Lowest level of a polyomino of 14 squares with free and repulsive walls

· · A B C D E
F G H I J K ·
L · · · M N ·

In the union of these 14 unit squares, a particle has the energy ∫|∇ψ|² + ∮αψ², so that ∂ψ/∂n + αψ = 0 on the boundary. Here α = 3 along the left of A, the bottom of MN and the bottom of E; and α = 0 (free, or Neumann) on every other wall. Bound the lowest eigenvalue λ, in the continuum. Then bound the probabilities of some well-occupied squares.

Bounds, including those on probabilities, are rounded outwards (lower ones down, upper ones up). Gaps and the probabilities' ranges come from the printed bounds.

A constant ψ gives λ ≤ (3×4)/14 = 6/7. Along a straight run of squares, the energy per unit probability is at least the lowest level of an interval with the same length and end coefficients.

direction | runs | length | α at the ends | level ≥
along x | ABCDE | 5 | 0, 3 | 0.086
along x | FGHIJK | 6 | 0, 0 | 0
along x | L | 1 | 0, 0 | 0
along x | MN | 2 | 0, 0 | 0
along y | AH, BI, FL | 2 | 0, 0 | 0
along y | CJM, DKN | 3 | 0, 3 | 0.222
along y | E | 1 | 0, 3 | 1.421
along y | G | 1 | 0, 0 | 0

No square's two runs are cheaper than F's, so slicing gives only λ ≥ 0.

From above, try a piecewise bilinear ψ with these corner values:

 ·  ·  0  5  4  3  2  1
17 15  6  5  4  3  1  0
18 16 10  6  3  2  2  ·
19 19  ·  ·  1  1  0  ·

Summed over A to N, ∫|∇ψ|² = (114 + 6 + 6 + 16 + 12 + 30 + 384 + 84 + 28 + 12 + 10 + 34 + 16 + 16)/6 = 128 and ∫ψ² = (624 + 732 + 444 + 190 + 42 + 9816 + 5160 + 1680 + 742 + 330 + 148 + 11680 + 118 + 64)/36 = 1765/2. The integral of ψ² is 41/3 where α = 3. So λ ≤ 338/1765 ≤ 0.1916.

Hersch's method gives each shared edge its own number p, and adds p∫ψ² over that edge to the energy on one side and −p∫ψ² on the other, which changes nothing in total. Each square then separates into intervals with these Robin coefficients at their ends (α at walls), and λ is at least the lowest square's level. The table gives each interval's two coefficients and its ground state, with rounded constants and coordinates measured within the square, and adds up the exact levels, each rounded down.

square | x ends: ground state | y ends: ground state | level ≥
A | (3, 0.03): sin(1.21x + 0.38) | (−0.95, 0): cosh(1.16(1−y)) | 1.468 − 1.341 = 0.127
B | (−0.03, 0.25): cos(0.445x + 0.067) | (−0.07, 0): cosh(0.268(1−y)) | 0.197 − 0.072 = 0.125
C | (−0.25, 0.39): sin(0.201(1−x) + 0.48) | (0.09, 0): cos(0.296(1−y)) | 0.040 + 0.087 = 0.127
D | (−0.39, 0.92): sin(0.381(1−x) + 0.39) | (−0.01, 0): cosh(0.100(1−y)) | 0.145 − 0.011 = 0.134
E | (−0.92, 0): cosh(1.13(1−x)) | (3, 0): cos(1.19(1−y)) | −1.284 + 1.421 = 0.137
F | (0, 0.3): cos(0.522x) | (−0.14, 0): cosh(0.383(1−y)) | 0.272 − 0.147 = 0.125
G | (−0.3, 0.63): sin(0.356(1−x) + 0.51) | (0, 0): 1 | 0.126
H | (−0.63, 0.29): cosh(0.766(1−x) + 0.40) | (0, 0.95): cos(0.844y) | −0.587 + 0.712 = 0.125
I | (−0.29, 0.5): sin(0.246(1−x) + 0.46) | (0, 0.07): cos(0.262y) | 0.060 + 0.068 = 0.128
J | (−0.5, 0.31): cosh(0.606(1−x) + 0.56) | (0.79, −0.09): cos(0.712y − 0.84) | −0.368 + 0.506 = 0.138
K | (−0.31, 0): cosh(0.587(1−x)) | (0.56, 0.01): cos(0.694y − 0.68) | −0.345 + 0.481 = 0.136
L | (0, 0): 1 | (0, 0.14): cos(0.366y) | 0.133
M | (0, 0.26): cos(0.489x) | (3, −0.79): sinh(0.304y + 0.10) | 0.238 − 0.093 = 0.145
N | (−0.26, 0): cosh(0.533(1−x)) | (3, −0.56): sin(0.643y + 0.21) | −0.285 + 0.413 = 0.128

Hence λ ≥ 0.125, set by B, F and H. Subdividing tightens this. Each row below uses the optimal p on its grid for the lower bound, and Rayleigh–Ritz with piecewise biquadratic functions for the upper one. Graded parts grow as 1:3:5:… from both ends.

parts per side | numbers p | functions | lower | upper | gap/upper | time
1 | 17 | 79 | 0.129 | 0.158 | 18% | 6 ms
2 equal | 90 | 269 | 0.139 | 0.154 | 9.7% | 20 ms
4 graded | 404 | 985 | 0.1468 | 0.1506 | 2.5% | 30 ms
8 graded | 1704 | 3761 | 0.14916 | 0.15017 | 0.67% | 0.1 s
16 graded | 6992 | 14689 | 0.14983 | 0.15010 | 0.18% | 0.5 s

Add a potential ±v where the ground state has probability P. As a trial state it gives λ(±v) ≤ λ ± vP, so with λ ≤ 0.15010, Hersch's lower bounds on λ(+v) and λ(−v) confine P.

place | v | λ(+v) ≥ | λ(−v) ≥ | proved range of P | best trial state
L | 0.05 | 0.16751 | 0.13073 | 34.8% to 38.8% | 36.8%
F | 0.05 | 0.16458 | 0.13421 | 28.9% to 31.8% | 30.4%
G | 0.1 | 0.16582 | 0.13263 | 15.7% to 17.5% | 16.6%
H | 0.1 | 0.15497 | 0.14389 | 4.8% to 6.3% | 5.5%